A sum of squares for free fermions on a graph of five sites and five bonds

The c are fermion operators, and n = c†c. There are N particles. Enclose the lowest eigenvalue E₀ of
  (a) H = −2n₄ − 2n₅ − (c†₁c₂ + c†₂c₃ + 2c†₂c₄ + 2c†₂c₅ + c†₄c₅ + h.c.); N = 3
  (b) H = −3n₂ − 2n₄ − 2n₅ − (c†₁c₂ + c†₂c₃ − 2c†₂c₄ − 2c†₂c₅ + 2c†₄c₅ + h.c.); N = 3

Bounds are rounded outwards (lower ones down, upper ones up). Unless stated otherwise, percentages come from the rounded numbers as printed.

(a) The aim is to write the energy as a constant plus squares A†A, whose means cannot be negative. H is unchanged by complex conjugation and the site permutations (1 3) and (4 5). Average the ground state over the group that these generate, and write ≃ between operators that then have equal means. Then H ≃ −4n₄ − 4c†₁c₂ − 8c†₂c₄ − 2c†₄c₅. Take
  A₁ = 7c₁ − 10c₂ + 2c₃ + 3c₄ + 4c₅
    A₁†A₁ = 49n₁ + 100n₂ + 4n₃ + 9n₄ + 16n₅ − (70c†₁c₂ − 14c†₁c₃ − 21c†₁c₄ − 28c†₁c₅ + 20c†₂c₃ + 30c†₂c₄ + 40c†₂c₅ − 6c†₃c₄ − 8c†₃c₅ − 12c†₄c₅ + h.c.) ≃ 53n₁ + 100n₂ + 25n₄ − 180c†₁c₂ + 28c†₁c₃ + 126c†₁c₄ − 140c†₂c₄ + 24c†₄c₅
  A₂ = c†₁ + 5c†₂ + c†₃ + 3c†₄ + 8c†₅
    A₂†A₂ = 100 − n₁ − 25n₂ − n₃ − 9n₄ − 64n₅ − (5c†₁c₂ + c†₁c₃ + 3c†₁c₄ + 8c†₁c₅ + 5c†₂c₃ + 15c†₂c₄ + 40c†₂c₅ + 3c†₃c₄ + 8c†₃c₅ + 24c†₄c₅ + h.c.) ≃ 100 − 2n₁ − 25n₂ − 73n₄ − 20c†₁c₂ − 2c†₁c₃ − 44c†₁c₄ − 110c†₂c₄ − 48c†₄c₅
  (Σn − 3) ≃ −3 + 2n₁ + n₂ + 2n₄, whose mean is 0
Let W = A₁†A₁ + 3A₂†A₂ − 23(Σn − 3), and compare it with the energy term by term:
operator | coefficient in W | in 60H
c†₁c₂ | −180 + 3·(−20) = −240 | −240
c†₂c₄ | −140 + 3·(−110) = −470 | −480
c†₄c₅ | 24 + 3·(−48) = −120 | −120
n₄ | 25 + 3·(−73) − 23·2 = −240 | −240
n₁ | 53 + 3·(−2) − 23·2 = 1 | 0
c†₁c₃ | 28 + 3·(−2) = 22 | 0
c†₁c₄ | 126 + 3·(−44) = −6 | 0
n₂ | 100 + 3·(−25) − 23 = 2 | 0
1 | 3·100 − 23·(−3) = 369 | 0
So 60H ≃ W − 369 − n₁ − 2n₂ − 22c†₁c₃ + 6c†₁c₄ − 10c†₂c₄. As ⟨W⟩ ≥ 0 and products of n's have means in [0, 1] and the other terms in [−½, ½], E₀ ≥ (−369 − 1 − 2 − 11 − 3 − 5)/60 = −391/60 ≥ −6.5167.

For an upper bound, take the state (unnormalized; a ket lists its sites' occupations, and its own creation operators stand in the order of those sites):
  2|11010⟩ − 2|11001⟩ − 5|10011⟩ − 2|01110⟩ + 2|01101⟩ − 4|01011⟩ − 5|00111⟩ on sites 1, 2, 3, 4 and 5, with ⟨c†₁c₂⟩ = ⟨c†₂c₃⟩ = ⟨c†₂c₄⟩ = ⟨c†₂c₅⟩ = 10/41, ⟨c†₄c₅⟩ = −4/41, ⟨n₄⟩ = ⟨n₅⟩ = 37/41
This gives −12·(10/41) − 2·(−4/41) = −112/41 from the hopping and −4·(37/41) = −148/41 from the site terms. So ⟨H⟩ = −260/41 ≤ −6.3414.

Hence −6.5167 ≤ E₀ ≤ −6.3414, a gap of 6.4% of the energy that the trial state gains by hopping (2.732). Numerically (uncertified) E₀ ≈ −6.3478, so the lower bound has 96% of the slack. Of the unrounded lower bound's slack in the ground state, in shares rounded to add up, the squares in turn hold 7%, under 1%, and the leftover terms 93%.

(b) Average as before. Then H ≃ −3n₂ − 4n₄ − 4c†₁c₂ + 8c†₂c₄ − 4c†₄c₅. Take
  A₁ = c₁ − c₂ + c₃
    A₁†A₁ = n₁ + n₂ + n₃ − (c†₁c₂ − c†₁c₃ + c†₂c₃ + h.c.) ≃ 2n₁ + n₂ − 4c†₁c₂ + 2c†₁c₃
  A₂ = c†₁ + 2c†₂ + c†₃
    A₂†A₂ = 6 − n₁ − 4n₂ − n₃ − (2c†₁c₂ + c†₁c₃ + 2c†₂c₃ + h.c.) ≃ 6 − 2n₁ − 4n₂ − 8c†₁c₂ − 2c†₁c₃
  A₃ = c†₂ − c†₄ − c†₅
    A₃†A₃ = 3 − n₂ − n₄ − n₅ + (c†₂c₄ + c†₂c₅ − c†₄c₅ + h.c.) ≃ 3 − n₂ − 2n₄ + 4c†₂c₄ − 2c†₄c₅
Let W = A₁†A₁ + A₂†A₂ + 6A₃†A₃:
operator | in W | in 3H
c†₁c₂ | −4 − 8 = −12 | −12
c†₂c₄ | 6·4 = 24 | 24
c†₄c₅ | 6·(−2) = −12 | −12
n₂ | 1 − 4 + 6·(−1) = −9 | −9
n₄ | 6·(−2) = −12 | −12
n₁ | 2 − 2 = 0 | 0
c†₁c₃ | 2 − 2 = 0 | 0
1 | 6 + 6·3 = 24 | 0
So 3H ≃ W − 24. As ⟨W⟩ ≥ 0, E₀ ≥ −8.

For an upper bound, take the state:
  4|11100⟩ + 6|11010⟩ + 6|11001⟩ + 5|10110⟩ + 5|10101⟩ + 6|01110⟩ + 6|01101⟩ on sites 1, 2, 3, 4 and 5, with ⟨c†₁c₂⟩ = ⟨c†₂c₃⟩ = 2/7, ⟨c†₂c₄⟩ = ⟨c†₂c₅⟩ = −2/21, ⟨c†₄c₅⟩ = ⟨n₄⟩ = ⟨n₅⟩ = 97/210, ⟨n₂⟩ = 16/21
This gives −4·(2/7) + 8·(−2/21) − 4·(97/210) = −394/105 from the hopping and −3·(16/21) − 4·(97/210) = −62/15 from the site terms. So ⟨H⟩ = −276/35 ≤ −7.8857.

Hence −8 ≤ E₀ ≤ −7.8857, a gap of 3.0% of the energy that the trial state gains by hopping (3.752). Numerically E₀ ≈ −7.8882, so the lower bound has 98% of the slack. The squares hold 80%, 5%, 15%.